Closed-walk bounds for the Γ-matrix Kitaev model on a partly bond-decorated prismatic pentagonal lattice, K = (3, 3, 2, 1)

Spins 3/2, each with five anticommuting Hermitian matrices Γ that square to 1, sit on the infinite prismatic pentagonal lattice with an extra site on each bond of one kind. Its 2D cell has five sites (A, B1, B2, C1, C2), and B2(−1,0) is B2 shifted by (−1,0) cells. Each cell's seven bonds form four symmetry classes:
class 1, K₁ = 3: B1–B2, B1–B2(−1,0) (original bonds, making chains)
class 2, K₂ = 3: B1–C2(0,−1), B2–C1 (making dimers)
class 3, K₃ = 2: A–C1, A–C2 (making three-site paths)
class 4, K₄ = 1: A–A(1,0) (original bonds, making chains)
A site uses a different Γ for each of its bonds in H = Σ K ΓᵢΓⱼ. Bound the ground-state energy per site, e, without assuming a flux sector.

Bounds are rounded outwards (lower ones down, upper ones up). Gaps come from the printed bounds.

Kitaev's mapping turns H into free Majorana fermions with conserved bond signs uᵢⱼ = −uⱼᵢ = ±1. For the best signs, e = −⟨|ε|⟩/2, averaged over the eigenvalues ε of Mᵢⱼ = iKuᵢⱼ. Row sums show |ε| ≤ 9. The moments μₙ = ⟨εⁿ⟩ count closed walks, and odd loops cancel against their reverses. Let w₁, w₂, w₃, w₄ be the mean product of iu around these loops, from −1 (π flux) to 1:
w₁: A–C1–B2–B1(1,0)–B2(1,0)–B1(2,0)–B2(2,0)–C1(2,0)–A(2,0)–A(1,0), two decagons a cell
w₂: A–C1–B2–B1(1,0)–B2(1,0)–C1(1,0)–A(1,0)–C2(1,0)–B1(1,1)–B2(0,1)–B1(0,1)–C2, one dodecagon a cell
w₃: A–C2–B1(0,1)–B2(0,1)–C1(0,1)–A(0,1)–A(1,1)–C1(1,1)–B2(1,1)–B1(1,1)–C2(1,0)–A(1,0), two dodecagons a cell
w₄: A–C2–B1(0,1)–B2(0,1)–C1(0,1)–A(0,1)–A(1,1)–A(2,1)–C1(2,1)–B2(2,1)–B1(2,1)–C2(2,0)–A(2,0)–A(1,0), two 14-site loops a cell
With ΣK² = 10 at A, 27 at B1 and 13 at C1,
  μ₂ = 18
  μ₄ = 3078/5
  μ₆ = 129276/5
  μ₈ = 5923206/5
  μ₁₀ = 56679588 + 23328w₁
  μ₁₂ = 13900903452/5 + (17775936/5)w₁ + (2519424/5)w₂ + (559872/5)w₃
  μ₁₄ = 692881709904/5 + (1715261184/5)w₁ + 85240512w₂ + (77728896/5)w₃ + (653184/5)w₄

Cauchy–Schwarz gives e ≥ −√μ₂/2 ≥ −2.1214. An even polynomial that touches t = |ε| from above at 5/2 and 13/2 uses more:
  1643525 + 386364t² − 7248t⁴ + 64t⁶ − 1516320t = (2t − 5)²(2t − 13)²(389 + 72t + 4t²) ≥ 0.
Averaging gives 1516320⟨|ε|⟩ ≤ 5790941 for any flux. So e ≥ −445457/233280 > −1.9096.

For a trial sector, take u = 1 along each bond as listed, but −1 on B1(0,1)–B2(−1,1) and A(0,1)–A(1,1), repeated by (1,0) and (1,−2). Then w₁ = −1, w₂ = −1, w₃ = −1 and w₄ = 1, and this sector has μ₄ = 3078/5 and μ₆ = 129276/5. Hölder's inequality gives e ≤ −√(μ₂³/μ₄)/2 ≤ −1.5389, and polynomials under |ε| of degree 8, 12, 16, 20 and 60 give −1.7323, −1.7803, −1.8074, −1.8217 and −1.8431. An uncertified band sum is −1.8439.

Any even polynomial above |ε| on [0, 9] bounds e from below once every loop is given its worst flux. A linear program picks one of each degree, and Sturm's theorem checks it. The last two columns describe the uncertified optimum, and like the gap they use the loop relations.
degree | loop types | e ≥ | with loop relations | relative gap to −1.8431 | touches at t | w₁, w₂, w₃, w₄
2 | 0 | −2.1214 | −2.1214 | 15% | 4.2 | –
4 | 0 | −2.0113 | −2.0113 | 9.1% | 3.7, 9.0 | –
6 | 0 | −1.9088 | −1.9088 | 3.6% | 2.6, 6.6 | –
8 | 0 | −1.8959 | −1.8959 | 2.9% | 2.4, 6.3, 9.0 | –
10 | 1 | −1.8696 | −1.8696 | 1.4% | 1.9, 4.8, 7.1 | 1
12 | 3 | −1.8655 | −1.8655 | 1.2% | 1.8, 4.5, 7.0, 9.0 | 1, −1, 0
14 | 4 | −1.8565 | −1.8560 | 0.70% | 1.5, 3.8, 5.9, 7.2 | 1, −1, 0, 1
16 | 8 | −1.8551 | −1.8542 | 0.60% | 1.4, 3.7, 5.8, 7.2, 9.0 | 1, −1, 0, 1
18 | 17 | −1.8515 | −1.8500 | 0.37% | 1.3, 3.4, 4.9, 6.5, 7.2 | −1, −1, −1, 1
20 | 34 | −1.8509 | −1.8494 | 0.34% | 1.2, 3.2, 4.7, 6.4, 7.2, 9.0 | −1, −1, −1, 1
Loops of types 1 and 3 merge into one of type 3, whose sign is minus their product. That relation requires w₁ − 2w₃ ≤ 1. Without the relations, the optimum at degree 14 has w₁ = 1 and w₃ = −1, which makes the left side 3.

The best lower bound is the table's entry for degree 20 with loop relations, from a separate polynomial that isn't printed. So −1.8494 ≤ e ≤ −1.8431. The 0.0063 between the bounds is too wide for this energy argument to fix the sign of w₁, w₂ or w₃. Only w₁, w₂ and w₃ were tested in this way.